A conformal image of the disc, of degree 9 and with twofold symmetry

The region is the image of |z| < 1 under f = z + z³/3 + z⁵/5 + 3z⁷/28 + z⁹/36. Bound the lowest eigenvalue λ of the continuum −∇² with a hard wall.

Bounds are rounded outwards (lower ones down, upper ones up). Gaps and percentages come from the printed bounds.

Here f′ = 1 + z² + z⁴ + 3z⁶/4 + z⁸/4. As (1 − z²)f′ = 1 − z⁶/4 − z⁸/2 − z¹⁰/4 has a positive real part, f is close-to-convex and so one-to-one (Kaplan). Pulled back to the disc, with z = r exp(iθ), the problem is −∇²ψ = λ|f′|²ψ. The area is π(1 + 1/3 + 1/5 + 9/112 + 1/144) ≤ 1.62064π, so with j = 2.4048255…, Faber–Krahn gives λ ≥ j²/1.62064 ≥ 3.568. The trial state 1 − r² gives λ ≤ 1/(1/6 + 1/60 + 1/210 + 1/896 + 1/15840) ≤ 5.284. The torsion function solves −∇²w₁ = |f′|² term by term:

source | term of w₁ | ∫source×w₁/π
1 | (1 − r²)/4 | 0.15685
r⁴ | (1 − r⁶)/36 | 0.02826
r⁸ | (1 − r¹⁰)/100 | 0.01178
9r¹²/16 | 9(1 − r¹⁴)/3136 | 0.00364
r¹⁶/16 | (1 − r¹⁸)/5184 | 0.00026
2r² × cos 2θ | (r² − r⁴)/6 × cos 2θ | 37/1680
2r⁶ × cos 2θ | (r² − r⁸)/30 × cos 2θ | 25/2688
3r¹⁰/2 × cos 2θ | 3(r² − r¹²)/280 × cos 2θ | 0.00386
3r¹⁴/8 × cos 2θ | (r² − r¹⁶)/672 × cos 2θ | 0.00061
2r⁴ × cos 4θ | (r⁴ − r⁶)/10 × cos 4θ | 0.00495
3r⁸/2 × cos 4θ | (r⁴ − r¹⁰)/56 × cos 4θ | 0.00204
r¹²/2 × cos 4θ | (r⁴ − r¹⁴)/360 × cos 4θ | 0.00043
3r⁶/2 × cos 6θ | 3(r⁶ − r⁸)/56 × cos 6θ | 0.00087
r¹⁰/2 × cos 6θ | (r⁶ − r¹²)/216 × cos 6θ | 0.00018
r⁸/2 × cos 8θ | (r⁸ − r¹⁰)/72 × cos 8θ | 0.00004

The last column adds up to m₁ ≤ 0.24510. The disc with the same torsional rigidity πm₁ has a lower level (Kohler-Jobin), so λ ≥ j²/√(8m₁) ≥ 4.1300. Iterate −∇²wₙ₊₁ = |f′|²wₙ exactly, with mₙ = ∫|f′|²wₙ/π and m₀ = area/π. Then wₙ has the energy m₂ₙ₋₁/m₂ₙ, an upper bound, and the variance m₂ₙ₋₂/m₂ₙ − (m₂ₙ₋₁/m₂ₙ)². From below, Payne–Rayner's (∫ψ)² ≥ (4π/λ)∫ψ² gives λ²ⁿ⁺¹ ≥ 4/m₂ₙ, and Temple can use λ₂ ≥ 7.13, twice Faber–Krahn's bound (Krahn–Szegő).

n | m₂ₙ₋₁ | m₂ₙ | variance | Payne–Rayner | Temple | upper | Temple's gap/upper | time so far
1 | 0.2450905 | 0.04891858 | 8.027 | 4.3403 | 1.223 | 5.0102 | 76% | 5 ms
2 | 0.01009880 | 0.002101137 | 0.18 | 4.5281 | 4.728 | 4.8064 | 1.6% | 30 ms
3 | 0.0004382154 | 9.147291×10⁻⁵ | 0.0196 | 4.6022 | 4.7822 | 4.79066 | 0.18% | 0.1 s

The best mixtures of the first two, three and four iterates put λ in [4.748, 4.796], [4.7868, 4.7883] and [4.788158, 4.788164]. Against the last upper bound, Faber–Krahn is 25% too low, and Kohler-Jobin 14%.